Classical spins with off-diagonal, Dzyaloshinskii–Moriya and single-ion terms on the triangular lattice, with J₁, Γ₁, D₁ and A

The infinite triangular lattice consists of the integer points (x, y), with metric R² = x² + xy + y². Each site has a classical unit vector S in three dimensions, and each pair of class 1 has the energy J₁ S·S′ − Γ₁ n_αn_β(S_αS′_β + S_βS′_α) + D₁ n·(S×S′). For the separation (x, y) from S to S′, n is the shortest integer vector along (x + y, −x, −y), and α, β are the axes on which n is not zero. Each site adds A(S_x + S_y + S_z)².

class | R² | example | pairs per site
1 | 1 | (0,0) to (1,0) | 3

Bound the ground-state energy per site, E₀, for (J₁, Γ₁, D₁, A) = (5, 6, −4, 2), (−5, −3, 2, −1), (5, 2, −2, −3) and (6, −5, 5, −2).

Decimal bounds, including those on singular values, are rounded outwards (lower ones down, upper ones up). Gaps come from the printed bounds.

The Luttinger–Tisza method relaxes |S| = 1 on every site to ⟨|S|²⟩ = 1 on average. The energy is then a quadratic form in Fourier modes, so E₀ ≥ min λ(k), where λ is the lowest eigenvalue of Λ = ½ Σ M e^(ik·r), summed over the separations r, with M the matrix of a bond S·MS′ (and twice the single-ion matrix at r = 0). Here k·r = ux + vy. The nonzero upper entries are
Λ(x,x) = Λ(y,y) = Λ(z,z) = J₁(cos u + cos(u−v) + cos v) + A
Λ(x,y) = Γ₁ cos u + D₁(i sin(u−v) − i sin v) + A
Λ(x,z) = Γ₁ cos v + D₁(i sin u + i sin(u−v)) + A
Λ(y,z) = Γ₁ cos(u−v) + D₁(i sin u + i sin v) + A

Symmetric points of the zone, with some exact eigenvalues, are:
k₁ = (0°, 0°): 3J₁ − Γ₁ (×2), 3J₁ + 2Γ₁ + 3A
k₂ = (180°, 0°): −J₁ − Γ₁, and two more
k₃ = (−120°, 120°): (Γ₁ − 3J₁)/2 (×2), (6A − 3J₁ − 2Γ₁)/2

For (5, 6, −4, 2), the largest singular value of M is at most 12.798 in class 1, and the single-ion term is at least 0, so term by term E₀ ≥ −3·12.798 ≥ −38.40.
In floating point, λ = 9, −11, −15/2 at the symmetric points. The least found is −12.1092, at k = (146.6°, 0°). A grid of N steps along each reciprocal period misses at most B(2π/N)²/8, where B sums bounds on Λ's second derivatives in those phases. With B = 60, the grids N = 8, 64, 8192 (refined only where needed, in interval arithmetic) have the least λ = −11.8314, −12.1089, −12.10917, and so prove E₀ ≥ −16.5, −12.182, −12.1092, in 0.1 s. The eigenvector there is elliptical, with axis ratio 0.53.
Noncoplanar spins, optimized in the 16-site cell with periods (−2,4), (3,2) (directions not listed), have energies per site, coupling by coupling, of (−3.5270, −5.4143, −4.3880, 1.3432) and E ≤ −11.9861. So −12.1092 ≤ E₀ ≤ −11.9861. Relative to the size of the upper bound, the gaps were 220% (terms) and 1.0% (Luttinger–Tisza).

For (−5, −3, 2, −1), the largest singular value of M is at most 8.589 in class 1, and the single-ion term is at least −3, so term by term E₀ ≥ −3·8.589 − 3 ≥ −28.77.
Here λ = −24, −1.4641, 6 at the symmetric points. The least found is −24, at k₁. With B = 40, the grids N = 8, 64, 8192 each have the least λ = −24, and so prove E₀ ≥ −27.1, −24.049, −24.0001.
Parallel spins along (1,1,1) have energies (−15, −6, 0, −3) and E = −24. So −24.0001 ≤ E₀ ≤ −24. The gaps were 20% (terms) and 0.00042% (Luttinger–Tisza, all from the grid and rounding).

For (5, 2, −2, −3), the largest singular value of M is at most 7.6333 in class 1, and the single-ion term is at least −9, so term by term E₀ ≥ −3·7.6333 − 9 ≥ −31.90.
Here λ = 10, −15.5887, −37/2 at the symmetric points. The least found is −37/2, at k₃. With B = 36, the grids N = 8, 64, 8192 have the least λ = −18.0446, −18.4919, −18.5000, and so prove E₀ ≥ −20.9, −18.536, −18.5001.
Coplanar spins with periods (1,1), (2,−2), pointing along [703,503,503] at (0,0); [511,1367,1367] at (1,0); [−511,−1367,−1367] at (0,1); [−703,−503,−503] at (2,0), have energies (−5, −1.4406, −1.4080, −8.3303) and E ≤ −16.1789. So −18.5001 ≤ E₀ ≤ −16.1789. The gaps were 97% (terms) and 14% (Luttinger–Tisza).

For (6, −5, 5, −2), the largest singular value of M is 11 in class 1, and the single-ion term is at least −6, so term by term E₀ ≥ −3·11 − 6 = −39.
Here λ = 2, −17, −23/2 at the symmetric points. The least found is −17, at k₂. With B = 64, the grids N = 8, 64, 8192 each have the least λ = −17, and so prove E₀ ≥ −22.0, −17.078, −17.0001.
Collinear spins with periods (1,0), (−1,2), pointing along [1279,1279,−853] at (0,0); [−1279,−1279,853] at (0,1), have energies (−6, −9.5462296, 0, −1.4537702) and E ≤ −16.9999. So −17.0001 ≤ E₀ ≤ −16.9999. The gaps were 129% (terms) and 0.0012% (Luttinger–Tisza, all from the grid and rounding).